A correlation in the repulsive lattice gas on a two-dimensional net with coordination 6

The infinite net has sites A and B in each cell (x,y). The bonds are A–A(0,1), A–B(0,−1), A–B(0,1), A–B(−1,−1), A–B(−1,1), B–B(0,1) and their translates, where a bare letter means cell 0. Each site holds n = 0 or 1 particles. The Boltzmann weight has a factor (1/2)^(nᵢnⱼ) for each bond and (2/3)^nᵢ for each site. Bound ⟨nᵢnⱼ⟩ on sites A and B(−1,−1), averaged over the lattice's symmetries, in any periodic Gibbs state.

Bounds are rounded outwards (lower ones down, upper ones up), and the gaps between them come from the printed numbers.

Averaging over lattice symmetries keeps a state Gibbs. In a Gibbs state any finite set of free sites has Boltzmann probabilities given its boundary (the Dobrushin–Lanford–Ruelle equations), but the boundary's distribution is unknown. So any quantity's average lies between its least and greatest conditional mean, and terms that average to zero by symmetry may be added to it first. The tables give these conditional means, with one boundary state for each distinct row of means, and in each ⟨X⟩ is the wanted average.

Let site 0 = A be free, with the boundary 1 = A(0,1), 2 = A(0,−1), 3 = B(0,−1), 4 = B(0,1), 5 = B(−1,−1), 6 = B(−1,1). Take X = (n₀n₃ + n₀n₄ + n₀n₅ + n₀n₆)/4, Y = (n₁ + n₂)/2, V = (n₃ + n₄ + n₅ + n₆)/4 and W = n₀. By symmetry ⟨Y⟩ = ⟨V⟩ and ⟨W⟩ = ⟨Y⟩.
boundary | odds 0:1 | X | Y | V | W | X + (1/36)(Y − V) + (1/132)(W − Y) | X + (1/14)(Y − V) + (1/40)(W − Y)
000000 | 3:2 | 0 | 0 | 0 | 2/5 | 0.003 | 0.010
000001 | 3:1 | 1/16 | 0 | 1/4 | 1/4 | 0.057 | 57/1120
000011 | 6:1 | 1/14 | 0 | 1/2 | 1/7 | 0.059 | 0.039
000111 | 12:1 | 3/52 | 0 | 3/4 | 1/13 | 0.037 | 0.006
001111 | 24:1 | 1/25 | 0 | 1 | 1/25 | 0.013 | −0.030
010000 | 3:1 | 0 | 1/2 | 0 | 1/4 | 0.012 | 0.029
010001 | 6:1 | 1/28 | 1/2 | 1/4 | 1/7 | 0.040 | 0.045
010011 | 12:1 | 1/26 | 1/2 | 1/2 | 1/13 | 0.035 | 0.028
010111 | 24:1 | 3/100 | 1/2 | 3/4 | 1/25 | 0.020 | 0.001
011111 | 48:1 | 1/49 | 1/2 | 1 | 1/49 | 0.003 | −0.027
110000 | 6:1 | 0 | 1 | 0 | 1/7 | 0.021 | 0.050
110001 | 12:1 | 1/52 | 1 | 1/4 | 1/13 | 0.033 | 0.050
110011 | 24:1 | 1/50 | 1 | 1/2 | 1/25 | 0.027 | 0.032
110111 | 48:1 | 3/196 | 1 | 3/4 | 1/49 | 0.015 | 0.009
111111 | 96:1 | 1/97 | 1 | 1 | 1/97 | 3/1067 | −0.014
X + (1/36)(Y − V) + (1/132)(W − Y) is least at 111111, so ⟨X⟩ ≥ 3/1067. X + (1/14)(Y − V) + (1/40)(W − Y) is greatest at 000001, so ⟨X⟩ ≤ 57/1120.

Using every such identity gives a linear program for the boundary states' probabilities. Each row below adds one set of free sites, which replaces any that it contains. Gaps are relative to |⟨nᵢnⱼ⟩|, which is 0.0325 at the last row's midpoint.
region added | unknowns | ⟨nᵢnⱼ⟩ ≥ | ⟨nᵢnⱼ⟩ ≤ | gap | time
each single site | 24 | 0.002 | 0.047 | 138% | <0.01 s
B(−1,−1), A | 528 | 0.027 | 0.038 | 34% | 0.1 s
A, A(0,1) | 816 | 0.0275 | 0.0375 | 31% | 0.7 s
A, A(0,1), A(0,2) | 1,632 | 0.0288 | 0.0364 | 23% | 5 s
B(−1,0), A, B(−1,1), A(0,1) | 2,176 | 0.0295 | 0.0354 | 18% | 12 s

In row 2, the range is [0.0002, 0.087] from one region and its own symmetries alone, [0.023, 0.065] with identities between single sites and [0.025, 0.038] with those between pairs. With the weight (1/2)^(nᵢnⱼ) changed to w^(nᵢnⱼ), row 2 gives [0.003, 0.014] at w = 1/5, [0.012, 0.023] at w = 1/3, [0.052, 0.060] at w = 2/3 and [0.083, 0.087] at w = 4/5, though ill-conditioning widens the range at w = 1/5.